# Decoupling the two spins with squares of Cholesky vectors: 6 electrons in 6 orbitals of propionitrile with its C3–N bond stretched to 1.95 Å

Propionitrile (C₃H₅N, SMILES CCC#N, with its heavy atoms numbered from the left), with its C3–N bond stretched from 1.14 to 1.95 Å. Its heavy atoms lie in the xy plane. We keep 6 electrons in 6 localized RHF/6-31G orbitals, and freeze the other 24. Filled in the mean field: 1 = s(N), 2 = π(C3–N), 3 = πz(C3–N). Empty: 4 = πz*(C3–N), 5 = π*(C3–N), 6 = σ*(C3–N). The exchange integrals (pq|pq) listed below are rounded up, to keep the repulsion positive.

H = Σ h_pq E_pq + ½ Σ (pq|rs) (E_pq E_rs − δ_qr E_ps), where E_pq = a†_p↑ a_q↑ + a†_p↓ a_q↓. It is defined by these rounded integrals, in millihartree, with h_pq = h_qp and (pq|rs) = (qp|rs) = (rs|pq). Any others are zero.
h11 = −3531, h22 = −2691, h33 = −2685, h44 = −1920, h55 = −1916, h66 = −2972, h16 = 45, h25 = 570, h26 = 1, h34 = 575, h56 = 2
(11|11) = 691, (11|22) = 548, (11|33) = 546, (11|44) = 351, (11|55) = 349, (11|66) = 649, (22|22) = 497, (22|33) = 454, (22|44) = 357, (22|55) = 379, (22|66) = 526, (33|33) = 494, (33|44) = 381, (33|55) = 357, (33|66) = 525, (44|44) = 498, (44|55) = 457, (44|66) = 392, (55|55) = 501, (55|66) = 391, (66|66) = 689
(12|12) = 100, (13|13) = 99, (14|14) = 35, (15|15) = 34, (16|16) = 122, (23|23) = 21, (24|24) = 11, (25|25) = 128, (26|26) = 26, (34|34) = 129, (35|35) = 11, (36|36) = 26, (45|45) = 22, (46|46) = 19, (56|56) = 19
(11|16) = 18, (11|25) = −174, (11|34) = −175, (11|56) = −1, (22|16) = −20, (22|25) = −107, (22|34) = −92, (33|16) = −20, (33|25) = −90, (33|34) = −106, (44|16) = −35, (44|25) = 48, (44|34) = 59, (55|16) = −36, (55|25) = 61, (55|34) = 50, (66|16) = −29, (66|25) = −127, (66|34) = −127
(12|15) = −57, (12|26) = −9, (12|56) = 5, (13|14) = −57, (13|36) = −9, (13|46) = 5, (14|36) = 3, (14|46) = −4, (15|26) = 3, (15|56) = −4, (16|25) = −16, (16|34) = −16, (23|24) = −8, (23|35) = −8, (23|45) = 12, (24|35) = 10, (24|45) = 5, (25|34) = 107, (26|56) = −10, (35|45) = 6, (36|46) = −10

Proved bounds are rounded outwards, and the gaps between them come from the printed numbers. Means, estimates and other approximate numbers below are rounded one at a time, so a list of them can miss its exact total in the last digit, and one that shows as zero may just be small. The bounds and gains that are used to compare choices come from unrounded coefficients, so a proof with rounded ones can differ from them. Choices that are combined are tuned again together, so their gains do not simply add.

The aim is to bound the lowest energy E of 6 electrons from below. Every level has a state with three electrons of each spin. One spin then has 20 states, against 400 for both together. So the plan is to pay for the repulsion between opposite spins with squares, and to solve what is left for each spin exactly.

## A trial state

H is small enough to diagonalize numerically, so we use the ground state and its energy to choose a short trial state, allowing up to seven configurations and 26 determinants in all. For an upper bound, mix these configurations, where |2↑↑↓↓0⟩ means a†_1↑ a†_1↓ a†_2↑ a†_3↑ a†_4↓ a†_5↓ acting on the vacuum, and so on:
φ1 = |222000⟩
φ2 = |2↑↑↓↓0⟩ − |2↑↓↑↓0⟩ − |2↓↑↓↑0⟩ + |2↓↓↑↑0⟩
φ3 = |2↑02↓0⟩ − |2↓02↑0⟩
φ4 = |220200⟩
φ5 = |22↑↓00⟩ − |22↓↑00⟩
φ6 = |022002⟩
φ7 = |202020⟩
The determinant |222000⟩ has the energy −2·3531 − 2·2691 − 2·2685 + 691 + 497 + 494 + 4·548 + 4·546 + 4·454 − 2·100 − 2·99 − 2·21 = −10380. By the Slater–Condon rules, the lower triangle of ⟨φi|H + 10380|φj⟩ is
φ1: 0
φ2: 408, 2906
φ3: 0, 1200, 2312
φ4: 129, 404, 526, 514
φ5: 0, 526, 408, 330, 542
φ6: 122, 0, 0, 0, 0, 1238
φ7: 128, 404, 0, 0, 0, 0, 522
Take ψ = 100 φ1 − 13 φ2 + 10 φ3 − 28 φ4 + 16 φ5 − 9 φ6 − 12 φ7. Then ⟨ψ|H + 10380|ψ⟩ = −1440848 and ⟨ψ|ψ⟩ = 12397, so E ≤ −10380 − 1440848/12397 ≤ −10496.2.

## The repulsion between the spins

For one spin, let δn1 be the occupation of orbital 1 less its value in φ1, let T12 = a†_1 a_2 + a†_2 a_1, and so on, and let X_pq be δn_p for p = q and T_pq for p < q. Then
H = −4778 + H↑ + H↓ + C, with C = Σ (pq|rs) X_pq↑ X_rs↓.
Here H↑ has all the terms that act only on up electrons, along with the mean field of the down electrons in φ1, and likewise H↓. Eliminate δn6, since the δn add up to zero, and factorize C by Cholesky's method, each time taking the largest remaining diagonal element among the T that excite φ1. Stop at a limit of seven vectors. With the vectors rounded, and their weights lowered to keep the rest positive,
C = 128 L1↑ L1↓ + 118 L2↑ L2↓ + 39 L3↑ L3↓ + 34 L4↑ L4↓ + 33 L5↑ L5↓ + 25 L6↑ L6↓ + 25 L7↑ L7↓ + C′
L1 = T34 − 0.37 δn1 + 0.27 δn2 + 0.16 δn3 + 1.44 δn4 + 1.37 δn5 − 0.12 T16 + 0.83 T25
L2 = T16 + 0.34 δn1 + 0.11 δn2 + 0.1 δn3 + 0.13 δn4 + 0.12 δn5 − 0.03 T25 − 0.01 T34
L3 = T25 − 0.16 δn1 − 0.21 δn2 + 0.51 δn3 + 0.57 δn4 + 1.08 δn5 + 0.01 T16 + 0.02 T34
L4 = T14 − 1.63 T13 + 0.09 T36 − 0.11 T46
L5 = T15 − 1.68 T12 + 0.09 T26 − 0.12 T56
L6 = T26 − 0.16 T12 − 0.37 T56
L7 = T36 − 0.16 T13 − 0.38 T46
Exact elimination shows that the matrix of C′ is positive too, so C′ is a sum of more such terms.

## The plain squares

The square (L↑ + L↓)² shows that L↑ L↓ ≥ −½ L↑² − ½ L↓². Using this for every term cancels the repulsion within each spin too, and leaves each spin the one-electron operator
F = −3062 − 501.5 δn1 − 84.5 δn2 − 87 δn3 − 99 δn4 − 103.5 δn5 − 22.5 δn6 + 19.5 T16 − 114 T25 + T26 − 113 T34
Its lowest eigenvalue, rounded down and checked in exact arithmetic, gives Onsager's bound, E ≥ −4778 − 2·3305.9 = −11389.8, which is about 893.6 below the upper bound. In φ1, each T_ia from a filled to an empty orbital has ⟨T_ia²⟩ = 1, so these squares have the mean Σ (ia|ia) = 35 + 34 + 122 + 11 + 128 + 26 + 129 + 11 + 26 = 522.

## Squares that nearly vanish

Let A be the anti-Hermitian partner of L, with a†_i a_a − a†_a a_i in place of each such T_ia, and no other terms. Then L + A annihilates φ1. For any w > 0 and any y,
w |L↑ + y A↑ + L↓/4w|² = ½ L↑ L↓ + w |L↑ + y A↑|² + L↓²/16w,
where |B|² = B†B, and the same square with the spins exchanged pays for the other half. The plain square has w = ¼ and y = 0. With y near 1, a larger w lowers φ1 less, but lowers the state that L excites more. Suppose that L has the weight K, and that the state excited by its first T lies Δ above φ1 in F. If nothing else mattered, the best values would be w = √(Δ² + K²)/4K and y = Δ/√(Δ² + K²), and would raise the bound by K + Δ − √(Δ² + K²).

That estimate takes each vector alone, and ignores all other states and terms. The last column is what each really adds to those above it, with every w and y tuned (computed, not proved).

| vector | K | Δ | estimated w | estimated gain | computed gain |
| --- | --- | --- | --- | --- | --- |
| L1 | 128 | −12 | no room | no room | 23.6 |
| L2 | 118 | 479 | 1.0 | 103.7 | 101.6 |
| L3 | 39 | −19 | no room | no room | 2.4 |
| L4 | 34 | 402.5 | 3.0 | 32.6 | 76.8 |
| L5 | 33 | 398 | 3.0 | 31.6 | 63.4 |
| L6 | 25 | 62 | 0.7 | 20.1 | 0.6 |
| L7 | 25 | 64.5 | 0.7 | 20.3 | 0.6 |

Treat L1, L2, L4 and L5, and keep the plain squares for the rest. Each spin is then left with the matrix F − Σ K (w |L + y A|² + L²/16w − ½ L²). Rounding can spoil the best w and y, so for a proof we tune them three times, with different safety margins, and keep the best rounded set.
Tuning gives (w, y) = (0.25, 0.24) for L1, (w, y) = (0.5, 0.81) for L2, (w, y) = (0.46, 2.35) for L4 and (w, y) = (0.47, 2.35) for L5. With one spin's occupations written in a row, the lowest diagonal elements of its matrix are then about
110100: −3065, 101100: −3060, 110010: −3061, 101010: −3063, 100110: −3098, 100101: −3066, 100011: −3066, 000111: −3122
Its lowest eigenvector has a weight of about 0.11 on the mean field, and its lowest eigenvalue is at least −3172.7. So E ≥ −4778 − 2·3172.7 = −11123.4.

The lower bound is at most 627.2 below the upper bound. Evaluating each nonnegative part in ψ shows where that slack lies.

| part | slack |
| --- | --- |
| the squares for L1 | 69.7 |
| the squares for L2 | 19.4 |
| the squares for L4 | 64.6 |
| the squares for L5 | 74.6 |
| the plain squares for the rest of C | 124.5 |
| each spin's matrix, above its lowest eigenvalue | 274.4 |

## Recentring

Each spin can now move away from the mean field without paying for the repulsion between the two spins' displacements. To make it pay, measure each X from a new centre x. Then
C = Σ (pq|rs) [(X↑ − x)_pq (X↓ − x)_rs + x_pq (X↑ + X↓ − x)_rs].
Treat the first term as before, with the same A, and give each spin its own linear term and half of the constant. The best centres are the means of the X in the lowest state, or mixture of states, that results.

In the present eigenvector, the largest means are about −0.66 for δn3, 0.92 for T25 and 0.91 for T34. With every vector treated, and the centres tuned to suit, going back to the plain square would lose about 9.9 for L3, 9.1 for L6 and 9.3 for L7 (computed, not proved). So treat the same vectors as before. For that choice, a numerical search leads to the centres −0.02 for δn1, −0.14 for δn2, −0.23 for δn3, 0.14 for δn4, 0.12 for δn5, 0.13 for δn6, 0.02 for T16, 0.07 for T25, −0.02 for T26, −0.05 for T34 and −0.01 for T56.
Tuning gives (w, y) = (0.31, 0.45) for L1, (w, y) = (0.92, 0.94) for L2, (w, y) = (0.34, 0.77) for L4 and (w, y) = (0.41, 0.93) for L5. With one spin's occupations written in a row, the lowest diagonal elements of its matrix are then about
111000: −2962, 110100: −2948, 101100: −2928, 101010: −2932, 110001: −2966, 101001: −2966, 100101: −2950, 100011: −2936
Its lowest eigenvector has a weight of about 0.67 on the mean field, and its lowest eigenvalue is at least −2966.2. So E ≥ −4778 − 2·2966.2 = −10710.4.

The lower bound is at most 214.2 below the upper bound. Evaluating each nonnegative part in ψ shows where that slack lies.

| part | slack |
| --- | --- |
| the squares for L1 | 25.2 |
| the squares for L2 | 5.4 |
| the squares for L4 | 28.9 |
| the squares for L5 | 13.1 |
| the plain squares for the rest of C | 131.3 |
| each spin's matrix, above its lowest eigenvalue | 10.2 |
| rounding of the total and of the rows above | 0.1 |

## Result

So −10710.4 ≤ E ≤ −10496.2 is proved for this Hamiltonian. The window is 214.2 millihartree wide, against the 116.2 by which the upper bound lies below the mean-field determinant. Diagonalizing in floating point gives E ≈ −10514.0, which isn't part of the proof.

# The same method for 6 electrons in 5 orbitals of silanol with its O–Si bond stretched to 2.80 Å

Silanol (H₄OSi, SMILES O[SiH3]), with its O–Si bond stretched from 1.63 to 2.80 Å. Bond lengths in Å: Si–H4 1.46. We keep 6 electrons in 5 localized RHF/cc-pVDZ orbitals, and freeze the other 20. Filled in the mean field: 1 = σ(Si–H4), 2 = p(O), 3 = σ(O–Si). Empty: 4 = σ*(O–Si), 5 = σ*(Si–H4). The exchange integrals (pq|pq) listed below are rounded up, to keep the repulsion positive.

H = Σ h_pq E_pq + ½ Σ (pq|rs) (E_pq E_rs − δ_qr E_ps), where E_pq = a†_p↑ a_q↑ + a†_p↓ a_q↓. It is defined by these rounded integrals, in units of 5 millihartree, with h_pq = h_qp and (pq|rs) = (qp|rs) = (rs|pq). Any others are zero.
h11 = −384, h22 = −510, h33 = −493, h44 = −351, h55 = −261, h12 = 1, h13 = −5, h14 = 12, h23 = 2, h25 = −8, h34 = −79, h35 = 12, h45 = 32
(11|11) = 118, (11|22) = 32, (11|33) = 40, (11|44) = 58, (11|55) = 99, (22|22) = 150, (22|33) = 112, (22|44) = 66, (22|55) = 35, (33|33) = 113, (33|44) = 72, (33|55) = 44, (44|44) = 72, (44|55) = 59, (55|55) = 92
(12|12) = 1, (13|13) = 1, (14|14) = 4, (15|15) = 23, (23|23) = 7, (24|24) = 3, (25|25) = 1, (34|34) = 24, (35|35) = 3, (45|45) = 5
(11|12) = 1, (11|13) = −2, (11|14) = 1, (11|15) = −16, (11|23) = −1, (11|25) = −1, (11|34) = −11, (11|35) = 6, (11|45) = 2, (22|13) = 1, (22|14) = −3, (22|15) = 3, (22|25) = 5, (22|34) = 37, (22|35) = −8, (22|45) = −7, (33|13) = 2, (33|14) = −4, (33|15) = 5, (33|25) = 3, (33|34) = 28, (33|35) = −6, (33|45) = −7, (44|13) = 1, (44|14) = −1, (44|15) = 8, (44|25) = 1, (44|34) = 2, (44|35) = −1, (44|45) = −2, (55|12) = 1, (55|13) = −1, (55|14) = −1, (55|15) = −13, (55|23) = −1, (55|25) = −1, (55|34) = −10, (55|35) = 5, (55|45) = 1
(12|15) = −1, (13|14) = −1, (13|15) = 3, (13|34) = −1, (13|45) = −1, (14|35) = −1, (14|45) = 3, (15|34) = −2, (15|35) = −1, (15|45) = −2, (23|24) = 3, (23|25) = −1, (23|45) = 1, (25|34) = 2, (25|35) = −1, (34|35) = −5, (34|45) = −2, (35|45) = −1

The aim is to bound the lowest energy E of 6 electrons from below. Every level has a state with three electrons of each spin. One spin then has 10 states, against 100 for both together.

## A trial state

H is small enough to diagonalize numerically, so we use the ground state and its energy to choose a short trial state, allowing up to seven configurations and 26 determinants in all. For an upper bound, mix these configurations, where |220↑↓⟩ means a†_1↑ a†_1↓ a†_2↑ a†_2↓ a†_4↑ a†_5↓ acting on the vacuum, and so on:
φ1 = |22200⟩
φ2 = |22020⟩
φ3 = |02202⟩
φ4 = |220↑↓⟩ − |220↓↑⟩
φ5 = |22↑↓0⟩ − |22↓↑0⟩
φ6 = |02022⟩
φ7 = |↑2↓↑↓⟩ − |↑2↓↓↑⟩ − |↓2↑↑↓⟩ + |↓2↑↓↑⟩
The determinant |22200⟩ has the energy −2·384 − 2·510 − 2·493 + 118 + 150 + 113 + 4·32 + 4·40 + 4·112 − 2·1 − 2·1 − 2·7 = −1675. By the Slater–Condon rules, the lower triangle of ⟨φi|H + 1675|φj⟩ is
φ1: 0
φ2: 24, 133
φ3: 23, 0, 244
φ4: −10, 40, 0, 436
φ5: −2, −54, 0, 6, 140
φ6: 0, 23, 24, 0, 0, 367
φ7: 6, 0, 0, −18, −12, 6, 580
Take ψ = 100 φ1 − 21 φ2 − 9 φ3 + 4 φ4 − 6 φ5 + 2 φ6 − φ7. Then ⟨ψ|H + 1675|ψ⟩ = −79955 and ⟨ψ|ψ⟩ = 10634, so E ≤ −1675 − 79955/10634 ≤ −1682.51.

## The repulsion between the spins

For one spin, let δn1 be the occupation of orbital 1 less its value in φ1, let T12 = a†_1 a_2 + a†_2 a_1, and so on, and let X_pq be δn_p for p = q and T_pq for p < q. Then
H = −749 + H↑ + H↓ + C, with C = Σ (pq|rs) X_pq↑ X_rs↓.
Eliminate δn5, since the δn add up to zero, and factorize C by Cholesky's method, each time taking the largest remaining diagonal element among the T that excite φ1. With the vectors rounded, and their weights lowered to keep the rest positive,
C = 23.5 L1↑ L1↓ + 22.6 L2↑ L2↓ + 3.9 L3↑ L3↓ + 2.9 L4↑ L4↓ + 1.6 L5↑ L5↓ + 0.6 L6↑ L6↓ + C′
L1 = T34 − 0.04 δn1 + 1.96 δn2 + 1.58 δn3 + 0.5 δn4 − 0.04 T13 − 0.08 T15 + 0.08 T25 − 0.21 T35 − 0.08 T45
L2 = T15 − 0.13 δn1 + 0.86 δn2 + 0.92 δn3 + 0.96 δn4 − 0.04 T12 + 0.13 T13 + 0.01 T25 − 0.01 T34 − 0.06 T35 − 0.09 T45
L3 = T14 + 0.5 δn1 − 0.5 δn2 − 0.75 δn3 − 0.25 T13 − 0.25 T35 + 0.75 T45
L4 = T24 + T23
L5 = T35 + 0.68 δn1 − 1.62 δn2 − 1.64 δn3 − 1.36 δn4 − 0.03 T12 − 0.16 T13 − 0.02 T14 − 0.02 T15 − 0.36 T25 − 0.05 T34 − 0.48 T45
L6 = T25 + 0.78 δn1 + 1.86 δn2 − 0.19 δn3 + 0.09 δn4 − 0.01 T12 − 0.07 T13 − 0.02 T14 − 0.14 T15 − 1.56 T23 + 0.15 T34 − 0.02 T35 − 0.17 T45
Exact elimination shows that the matrix of C′ is positive too, so C′ is a sum of more such terms.

## The plain squares

The square (L↑ + L↓)² shows that L↑ L↓ ≥ −½ L↑² − ½ L↓². Using this for every term cancels the repulsion within each spin too, and leaves each spin the one-electron operator
F = −492 − 77.5 δn1 − 3 δn2 − 37 δn3 − 13 δn4 + 33 δn5 + 2.5 T12 − 2.5 T13 + 1.5 T14 − 3 T15 + 0.5 T23 + 4.5 T25 + 13.5 T34 − 3.5 T35 + 11 T45
Its lowest eigenvalue, rounded down and checked in exact arithmetic, gives Onsager's bound, E ≥ −749 − 2·504.74 = −1758.48, which is about 75.97 below the upper bound. In φ1, each T_ia from a filled to an empty orbital has ⟨T_ia²⟩ = 1, so these squares have the mean Σ (ia|ia) = 4 + 23 + 3 + 1 + 24 + 3 = 58.

## Squares that nearly vanish

The last column is what each really adds to those above it, with every w and y tuned (computed, not proved).

| vector | K | Δ | estimated w | estimated gain | computed gain |
| --- | --- | --- | --- | --- | --- |
| L1 | 23.5 | 24 | 0.4 | 13.91 | 0.18 |
| L2 | 22.6 | 110.5 | 1.2 | 20.31 | 16.60 |
| L3 | 3.9 | 64.5 | 4.1 | 3.78 | 0.40 |
| L4 | 2.9 | −10 | no room | no room | 1.46 |
| L5 | 1.6 | 70 | 10.9 | 1.58 | 0.78 |
| L6 | 0.6 | 36 | 15.0 | 0.60 | 0.00 |

Treat L2, and keep the plain squares for the rest.
Tuning gives (w, y) = (0.72, 0.99) for L2. With one spin's occupations written in a row, the lowest diagonal elements of its matrix are then about
11100: −482.6, 11010: −458.9, 10110: −492.8, 01110: −435.9, 10101: −461.2, 01101: −436.9, 10011: −437.0, 00111: −447.1
Its lowest eigenvector has a weight of about 0.03 on the mean field, and its lowest eigenvalue is at least −496.58. So E ≥ −749 − 2·496.58 = −1742.16.

The lower bound is at most 59.65 below the upper bound.

| part | slack |
| --- | --- |
| the squares for L2 | 1.03 |
| the plain squares for the rest of C | 30.25 |
| each spin's matrix, above its lowest eigenvalue | 28.36 |
| rounding of the total and of the rows above | 0.01 |

## Recentring

Each spin can now move away from the mean field without paying for the repulsion between the two spins' displacements. To make it pay, measure each X from a new centre x.

In the present eigenvector, the largest means are about −0.96 for δn2, 0.88 for δn4 and −0.58 for T45. With every vector treated, and the centres tuned to suit, going back to the plain square would lose about 15.32 for L1, 2.14 for L3, 1.16 for L4, 1.47 for L5 and 0.23 for L6 (computed, not proved). So treat L1, L3, L4 and L5 too. For that choice, a numerical search leads to the centres −0.03 for δn1, −0.2 for δn2, −0.04 for δn3, 0.24 for δn4, 0.03 for δn5, −0.13 for T12, 0.03 for T13, −0.01 for T14, −0.03 for T15, 0.07 for T23, 0.04 for T24, −0.1 for T25, 0.18 for T34, −0.04 for T35 and −0.15 for T45.
Tuning gives (w, y) = (0.32, 0.83) for L1, (w, y) = (0.89, 0.98) for L2, (w, y) = (0.48, 0.95) for L3, (w, y) = (0.28, 0.58) for L4 and (w, y) = (0.49, 1.02) for L5. With one spin's occupations written in a row, the lowest diagonal elements of its matrix are then about
11100: −474.3, 11010: −469.2, 10110: −470.5, 01110: −450.9, 10101: −431.7, 01101: −446.0, 01011: −446.6, 00111: −445.9
Its lowest eigenvector has a weight of about 0.03 on the mean field, and its lowest eigenvalue is at least −474.55. So E ≥ −749 − 2·474.55 = −1698.1.

The lower bound is at most 15.59 below the upper bound.

| part | slack |
| --- | --- |
| the squares for L1 | 4.13 |
| the squares for L2 | 0.55 |
| the squares for L3 | 1.24 |
| the squares for L4 | 1.89 |
| the squares for L5 | 0.58 |
| the plain squares for the rest of C | 5.91 |
| each spin's matrix, above its lowest eigenvalue | 1.27 |
| rounding of the total and of the rows above | 0.02 |

## Result

So −1698.10 ≤ E ≤ −1682.51 is proved for this Hamiltonian. The window is 15.59 wide (about 78 millihartree), against the 7.51 by which the upper bound lies below the mean-field determinant. Diagonalizing in floating point gives E ≈ −1682.94, which isn't part of the proof.